Bounds on BeLiHe⁷⁺ (isosceles triangle with apex angle 120°, R = 0.8 bohr) carried over from other molecules

Two electrons move in the continuum around fixed nuclei: Be and He are each a distance R from Li, at an angle of 120°, where R = 0.8. In atomic units Ĥ = h₁ + h₂ + 1/r₁₂, with h = −∇²/2 − 4/r_Be − 3/r_Li − 2/r_He. Energies omit the nuclear repulsion, 6/0.8 + 12/0.8 + 8/1.3856 ≈ 28.274. The point group is Cs, with Be at (0.56, 0, 0), Li at (−0.21, −0.22, 0) and He at (−0.79, 0.33, 0). How well do certified results for other charges and sizes bound the energy E of its lowest singlet and triplet, with no new integral?

Bounds are rounded outwards (lower ones down, upper ones up), with L/κ and its weighted sum rounded down and the cost of missing charge up. Percentages come from the printed numbers.

Let another molecule have the certified lower bound L, and fit on some of these centres when enlarged κ times. Scaling gives κT − ΣZ/r + 1/r₁₂ ≥ L/κ with its charges Z, where T is the kinetic energy. From a library of solved molecules of comparable charge and size, a linear program picks some, with weights w that use no more repulsion than Ĥ has (Σw ≤ 1), and leave a share t = 1 − Σwκ ≥ 0 of T. If charges totalling z are missing once w is rounded down, they and tT are bounded like a hydrogenic atom, which costs z²/t for singlets and 5z²/(8t) for triplets. Then E is at least Σ wL/κ less that cost. Each row names a molecule, its charges and the centres that it is put on, and κ is the first two centres' distance here over that in the molecule (rounded up if irrational).

singlets of diatomics | L | κ | Z at Be | Z at Li | Z at He | L/κ | w
Li₂⁴⁺ (3, 3) on Be, Li | −13.512 | 0.8/1.25 = 0.64 | 3 | 3 | 0 | −21.113 | 0.359
Be₂⁶⁺ (4, 4) on Be, Li | −23.854 | 0.8/1 = 0.8 | 4 | 4 | 0 | −29.818 | 0.228
Be₂⁶⁺ (4, 4) on Li, He | −23.854 | 0.8/1 = 0.8 | 0 | 4 | 4 | −29.818 | 0.125
N₂¹²⁺ (7, 7) on Be, Li | −79.698 | 0.8/0.5 = 1.6 | 7 | 7 | 0 | −49.812 | 0.072
N₂¹²⁺ (7, 7) on Be, He | −65.942 | 1.385641/0.8 ≈ 1.73206 | 7 | 0 | 7 | −38.072 | 0.214
weighted sum |  | 0.99802084 | 3.991 | 2.993 | 1.998 | −29.8392 | 0.998

With z = 0.009 + 0.007 + 0.002 and t = 0.00197916, E ≥ −29.8392 − 0.1638 = −30.0030.

singlets of up to three centres | L | κ | Z at Be | Z at Li | Z at He | L/κ | w
LiHe₂⁵⁺ (3, 2, 2) on Be, Li, He | −14.534 | 0.8/1 = 0.8 | 3 | 2 | 2 | −18.168 | 0.6
Be₂Li⁹⁺ (4, 3, 4) on Be, Li, He | −30.427 | 0.8/0.8 = 1 | 4 | 3 | 4 | −30.427 | 0.2
NC¹¹⁺ (7, 6) on Be, Li | −72.125 | 0.8/0.5 = 1.6 | 7 | 6 | 0 | −45.079 | 0.2
weighted sum |  | 1 | 4 | 3 | 2 | −26.0020 | 1

No charge is missing, so E ≥ −26.0020. From above, the library's best singlet trial function for this shape, that of LiHe₂⁵⁺ (3, 2, 2) on Be, Li, He, with κ = 0.8, has T ≤ 6.675, 1/r₁₂ ≤ 1.281 and Σ1/r ≥ 4.362 at Be, 3.041 at Li and 1.659 at He, so E ≤ 6.675/0.8² + (1.281 − 4·4.362 − 3·3.041 − 2·1.659)/0.8 ≤ −25.330.

triplets of diatomics | L | κ | Z at Be | Z at Li | Z at He | L/κ | w
LiHe³⁺ (3, 2) on Li, Be | −9.062 | 0.8/1.5 = 8/15 | 2 | 3 | 0 | −16.992 | 0.27
LiHe³⁺ (3, 2) on Li, He | −9.062 | 0.8/1.5 = 8/15 | 0 | 3 | 2 | −16.992 | 0.055
Li₂⁴⁺ (3, 3) on Be, Li | −12.860 | 0.8/1.25 = 0.64 | 3 | 3 | 0 | −20.094 | 0.07
B₂⁸⁺ (5, 5) on Be, He | −32.235 | 1.385641/1.25 ≈ 1.10852 | 5 | 0 | 5 | −29.080 | 0.377
OC¹²⁺ (8, 6) on Li, Be | −74.797 | 0.8/0.5 = 1.6 | 6 | 8 | 0 | −46.749 | 0.226
weighted sum |  | 74823403/75000000 | 3.991 | 2.993 | 1.995 | −28.4575 | 0.998

With z = 0.009 + 0.007 + 0.005 and t = 176597/75000000, E ≥ −28.4575 − 0.1171 = −28.5746.

triplets of up to three centres | L | κ | Z at Be | Z at Li | Z at He | L/κ | w
LiHe₂⁵⁺ (3, 2, 2) on Be, Li, He | −13.439 | 0.8/1 = 0.8 | 3 | 2 | 2 | −16.799 | 0.625
Be₂Li⁹⁺ (4, 4, 3) on Be, Li, He | −30.391 | 0.8/0.8 = 1 | 4 | 4 | 3 | −30.391 | 0.25
FC¹³⁺ (9, 6) on Be, Li | −90.331 | 0.8/0.4 = 2 | 9 | 6 | 0 | −45.166 | 0.125
weighted sum |  | 1 | 4 | 3 | 2 | −23.7429 | 1

No charge is missing, so E ≥ −23.7429. From above, the library's best triplet trial function for this shape, that of Li₂He⁶⁺ (3, 3, 2) on Be, Li, He, with κ = 0.8, has T ≤ 10.035, 1/r₁₂ ≤ 0.911 and Σ1/r ≥ 4.045 at Be, 4.003 at Li and 1.837 at He, so E ≤ 10.035/0.8² + (0.911 − 4·4.045 − 3·4.003 − 2·1.837)/0.8 ≤ −23.010.

Solving this system directly shows the losses. In brackets is each bound's distance from the direct upper bound, relative to the ionization energy (the ion's ground energy, from a separate trial function, less this level's upper bound: −13.757 + 25.549 = 11.792 for ¹A′, −13.757 + 23.282 = 9.525 for ³A′):

spin | direct enclosure | direct, without electron repulsion | carried lower bounds | carried upper bound
singlet | [−25.550163, −25.549941] | −27.552 (17%) | −30.0030 (38%), −26.0020 (3.8%) | −25.330 (1.9%)
triplet | [−23.282817, −23.282553] | −24.448 (12%) | −28.5746 (56%), −23.7429 (4.8%) | −23.010 (2.9%)

The carried bounds alone put the triplet at least 1.5871 above the singlet.